A Delsarte–Yudin test of an extended cyclic code of length 43 and dimension 8 over GF(2) as a ground state of 1/(r² + 1)² on S⁴²

N = 256 classical particles lie on the unit sphere in ℝ⁴³, and r is the chord between two. The energy E sums 1/(r² + 1)² over all 32640 pairs, and E₀ is its minimum. The candidate is the sequences of length 42 over GF(2) that obey the linear recurrence with characteristic polynomial z⁸ + z⁷ + z⁵ + 1, each followed by its sum, with each symbol replaced by ±1 and the whole vector normalized.

Bounds are rounded outwards (lower ones down, upper ones up). Unlike other decimals, differences from a bound (also as percentages) use its printed value.

Words that differ in w places have the inner product 1 − (2/43)w. The code is linear, and listing it gives each word's partners as 21 at w = 16, 42 at w = 18, 128 at w = 22, 42 at w = 24, 21 at w = 26, 1 at w = 42.

With t = x·y = 1 − r²/2, a pair has f(t) = 1/(3 − 2t)². The zonal polynomials of S⁴² are P₁ = t, P₂ = (43t² − 1)/42, P₃ = (15t³ − t)/14, P₄ = (705t⁴ − 90t² + 1)/616, … Decimals are calculated from unrounded values, and then rounded.
t | partners n | f | P₂ | P₃ | P₄
−41/43 | 1 | 1849/44521 | 39/43 | −68429/79507 | 0.81475
−9/43 | 21 | 1849/21609 | 19/903 | 2853/556549 | −0.0025807
−5/43 | 42 | 1849/19321 | −3/301 | 3685/556549 | −0.00014284
−1/43 | 128 | 1849/17161 | −1/43 | 131/79507 | 5281/3418801
7/43 | 42 | 1849/13225 | 1/301 | −557/79507 | −0.0014447
11/43 | 21 | 1849/11449 | 13/301 | −187/556549 | −0.0030365
So E/N = ½ Σ n f = 14.45629. The candidate's structure factors S_k = 1 + Σ n P_k are S₁ = 0, S₂ = 0, S₃ = 34560/79507, S₄ = 1.8278, so it's a 2-design. Any configuration's S_k are sums of squares, and for h = Σ c_k P_k,
2E/N = 256c₀ − h(1) + Σ n (f − h) + Σ_(k≥1) c_k S_k.
A bound needs h ≤ f and c₁, c₂, … ≥ 0.

In an ideal 3-design, the 255 partners would have Σt = −1, Σt² = 213/43, Σt³ = −1. Gauss quadrature puts them at the roots of 4558t² + 903t − 85, that is at −0.2678, 0.0696, with weights 55.6, 199.4. Let h touch f nearby. The divided differences of f at −1/4, −1/4, 1/10, 1/10 are
order 0: 4/49, 4/49, 25/196, 25/196
order 1: 32/343, 45/343, 125/686
order 2: 260/2401, 50/343
order 3: 1800/16807
Newton's products expand as
t + 1/4 = 1/4 + P₁
(t + 1/4)² = 59/688 + (1/2) P₁ + (42/43) P₂
(t + 1/4)²(t − 1/10) = 21/6880 + (19/240) P₁ + (84/215) P₂ + (14/15) P₃
So h = 23657/206486 + (5241/33614) P₁ + (15240/103243) P₂ + (240/2401) P₃. The slack f − h = (200/16807)(t + 1/4)²(t − 1/10)²(17 − 9t)/(3/2 − t)² is nonnegative on [−1, 1). Hence E₀/N ≥ (256c₀ − h(1))/2 = (256 × 23657/206486 − 8707/16807)/2, and
14.4058 ≤ E₀/N ≤ 14.4563.

These bounds differ by 0.0505, which is 29% of the 0.173 saved over random positions. Of the slack, 27.5% comes from t = −41/43, 0.3% from t = −9/43, 2.9% from t = −5/43, 8.7% from t = −1/43, 2.9% from t = 7/43, 14.6% from t = 11/43 and 43.1% from S₃.

Lower degrees give 14.09 (degree 1, contacts at −0.004) and 14.28 (degree 2, contacts at −1, 0.016).